Al¹¹⁺ in a plasma of screening length 5/13

In atomic units and in the continuum, two electrons around a fixed nucleus have H = Σ (pᵢ²/2 − 13y(rᵢ)) + Σ y(rᵢⱼ), with y = e^(−2.6r)/r and one pair. Bound the lowest energy E.

Final and intermediate bounds are rounded outwards (lower ones down, upper ones up). Gaps come from the printed bounds.

1. Hulthén's potential. The s levels of Hulthén's −13δ/(e^(δr) − 1) are −(13/k − kδ/2)₊²/2, for k = 1, 2, …. The same formula with k > ℓ bounds the others, as lowering the centrifugal 1/r² to δ²/(4 sinh²(δr/2)) keeps it solvable. With δ = 2.6 that potential lies below −13y, so without repulsion E ≥ −2·11.7²/2 = −136.89.
δ = 5.2 fits better: with x = 2.6r, y exceeds δ/(e^(δr) − 1) by 2.6e^(−x)(1/x − 1/sinh x) ≤ 2.6x·e^(−x)/6 < 2.6/16. That costs at most 2.113 a particle, and E ≥ −2·(10.4²/2 + 2.113) ≥ −112.39.

2. Bazley's projection. That potential's ground state is (e^(−10.4r) − e^(−15.6r))/r, at −54.08, and everything else lies at least 53.235 higher. In it
⟨e^(2.6r)⟩ = (1/18.2 − 2/23.4 + 1/28.6)/(1/20.8 − 2/26 + 1/31.2) ≤ 1.386,
⟨r·e^(2.6r)⟩ = (1/18.2² − 2/23.4² + 1/28.6²)/(1/20.8 − 2/26 + 1/31.2) ≤ 0.1838.
As 1/y(r₁₂) ≤ (r₁ + r₂)e^(2.6(r₁ + r₂)), Cauchy–Schwarz makes y(r₁₂) at least 1/(2·1.386·0.1838) ≥ 1.962 times the projector on two such orbitals. With n particles in the orbital, the extra energy is at least 1.962 (n = 2), 53.235 (n = 1) or 2·53.235 (n = 0). So E ≥ −112.39 + 1.962 ≥ −110.43.

3. Trial states. In e^(−13r), ⟨y(r)⟩ = 4·13³/28.6² ≥ 10.7438. The distance u = r₁₂ has the density (2197u²/2 + 28561u³ + 742586u⁴/3)e^(−26u), so ⟨y(r₁₂)⟩ = 13³/(2·28.6²) + 2·13⁴/28.6³ + 4·13⁵/28.6⁴ ≤ 6.0046. Hence E ≤ 2·(13²/2 − 13·10.7438) + 6.0046 ≤ −104.33.
In e^(−12.4r), ⟨y(r)⟩ = 4·12.4³/27.4² ≥ 10.1583 and ⟨y(r₁₂)⟩ = 12.4³/(2·27.4²) + 2·12.4⁴/27.4³ + 4·12.4⁵/27.4⁴ ≤ 5.6489. Hence E ≤ 2·(12.4²/2 − 13·10.1583) + 5.6489 ≤ −104.70.

Result: −110.43 ≤ E ≤ −104.70. Relative to the trial state's total binding, 104.70, the gaps are 30.7% (δ = 2.6), 7.3% (δ = 5.2) and 5.5% (Bazley). With one particle fewer the energy is at least −(54.08 + 2.113) ≥ −56.20, so the last one is bound by at least 48.5.

Second case. Two electrons around a fixed nucleus have H = Σ (pᵢ²/2 − 13y(rᵢ)) + Σ y(rᵢⱼ), with y = e^(−4.5r)/r and one pair.

1. Hulthén's potential. With δ = 4.5 that potential lies below −13y, so without repulsion E ≥ −2·10.75²/2 = −1849/16 ≥ −115.57.
δ = 9 fits better: with x = 4.5r, y exceeds δ/(e^(δr) − 1) by 4.5e^(−x)(1/x − 1/sinh x) ≤ 4.5x·e^(−x)/6 < 4.5/16. That costs at most 3.657 a particle, and E ≥ −2·(8.5²/2 + 3.657) ≥ −79.57.

2. Bazley's projection. That potential's ground state is (e^(−8.5r) − e^(−17.5r))/r, at −36.125, and everything else lies at least 36.125 higher. In it
⟨e^(4.5r)⟩ = (1/12.5 − 2/21.5 + 1/30.5)/(1/17 − 2/26 + 1/35) ≤ 1.888,
⟨r·e^(4.5r)⟩ = (1/12.5² − 2/21.5² + 1/30.5²)/(1/17 − 2/26 + 1/35) ≤ 0.3007.
As 1/y(r₁₂) ≤ (r₁ + r₂)e^(4.5(r₁ + r₂)), Cauchy–Schwarz makes y(r₁₂) at least 1/(2·1.888·0.3007) ≥ 0.8807 times the projector on two such orbitals. With n particles in the orbital, the extra energy is at least 0.8807 (n = 2), 36.125 (n = 1) or 2·36.125 (n = 0). So E ≥ −79.57 + 0.8807 ≥ −78.69.

3. Trial states. In e^(−13r), ⟨y(r)⟩ = 4·13³/30.5² ≥ 9.44692. The distance u = r₁₂ has the density (2197u²/2 + 28561u³ + 742586u⁴/3)e^(−26u), so ⟨y(r₁₂)⟩ = 13³/(2·30.5²) + 2·13⁴/30.5³ + 4·13⁵/30.5⁴ ≤ 4.9104. Hence E ≤ 2·(13²/2 − 13·9.44692) + 4.9104 ≤ −71.70.
In e^(−11.8r), ⟨y(r)⟩ = 4·11.8³/28.1² ≥ 8.32325 and ⟨y(r₁₂)⟩ = 11.8³/(2·28.1²) + 2·11.8⁴/28.1³ + 4·11.8⁵/28.1⁴ ≤ 4.2558. Hence E ≤ 2·(11.8²/2 − 13·8.32325) + 4.2558 ≤ −72.90.

Result: −78.69 ≤ E ≤ −72.90. Relative to the trial state's total binding, 72.90, the gaps are 58.5% (δ = 4.5), 9.1% (δ = 9) and 7.9% (Bazley). With one particle fewer the energy is at least −(36.125 + 3.657) ≥ −39.79, so the last one is bound by at least 33.11.

Third case. Two electrons around a fixed nucleus have H = Σ (pᵢ²/2 − 13y(rᵢ)) + Σ y(rᵢⱼ), with y = e^(−6.5r)/r and one pair.

1. Hulthén's potential. With δ = 6.5 that potential lies below −13y, so without repulsion E ≥ −2·9.75²/2 = −1521/16 ≥ −95.07.
δ = 13 fits better: with x = 6.5r, y exceeds δ/(e^(δr) − 1) by 6.5e^(−x)(1/x − 1/sinh x) ≤ 6.5x·e^(−x)/6 < 6.5/16. That costs at most 5.282 a particle, and E ≥ −2·(6.5²/2 + 5.282) ≥ −52.82.

2. Bazley's projection. That potential's ground state is (e^(−6.5r) − e^(−19.5r))/r, at −21.125, and everything else lies at least 21.125 higher. In it
⟨e^(6.5r)⟩ = (1/6.5 − 2/19.5 + 1/32.5)/(1/13 − 2/26 + 1/39) = 3.2,
⟨r·e^(6.5r)⟩ = (1/6.5² − 2/19.5² + 1/32.5²)/(1/13 − 2/26 + 1/39) ≤ 0.7549.
As 1/y(r₁₂) ≤ (r₁ + r₂)e^(6.5(r₁ + r₂)), Cauchy–Schwarz makes y(r₁₂) at least 1/(2·3.2·0.7549) ≥ 0.2069 times the projector on two such orbitals. With n particles in the orbital, the extra energy is at least 0.2069 (n = 2), 21.125 (n = 1) or 2·21.125 (n = 0). So E ≥ −52.82 + 0.2069 ≥ −52.62.

3. Trial states. In e^(−13r), ⟨y(r)⟩ = 4·13³/32.5² = 8.32. The distance u = r₁₂ has the density (2197u²/2 + 28561u³ + 742586u⁴/3)e^(−26u), so ⟨y(r₁₂)⟩ = 13³/(2·32.5²) + 2·13⁴/32.5³ + 4·13⁵/32.5⁴ = 4.0352. Hence E ≤ 2·(13²/2 − 13·8.32) + 4.0352 ≤ −43.28.
In e^(−11r), ⟨y(r)⟩ = 4·11³/28.5² ≥ 6.55463 and ⟨y(r₁₂)⟩ = 11³/(2·28.5²) + 2·11⁴/28.5³ + 4·11⁵/28.5⁴ ≤ 3.0607. Hence E ≤ 2·(11²/2 − 13·6.55463) + 3.0607 ≤ −46.35.

Result: −52.62 ≤ E ≤ −46.35. Relative to the trial state's total binding, 46.35, the gaps are 105% (δ = 6.5), 14.0% (δ = 13) and 13.5% (Bazley). With one particle fewer the energy is at least −(21.125 + 5.282) ≥ −26.41, so the last one is bound by at least 19.94.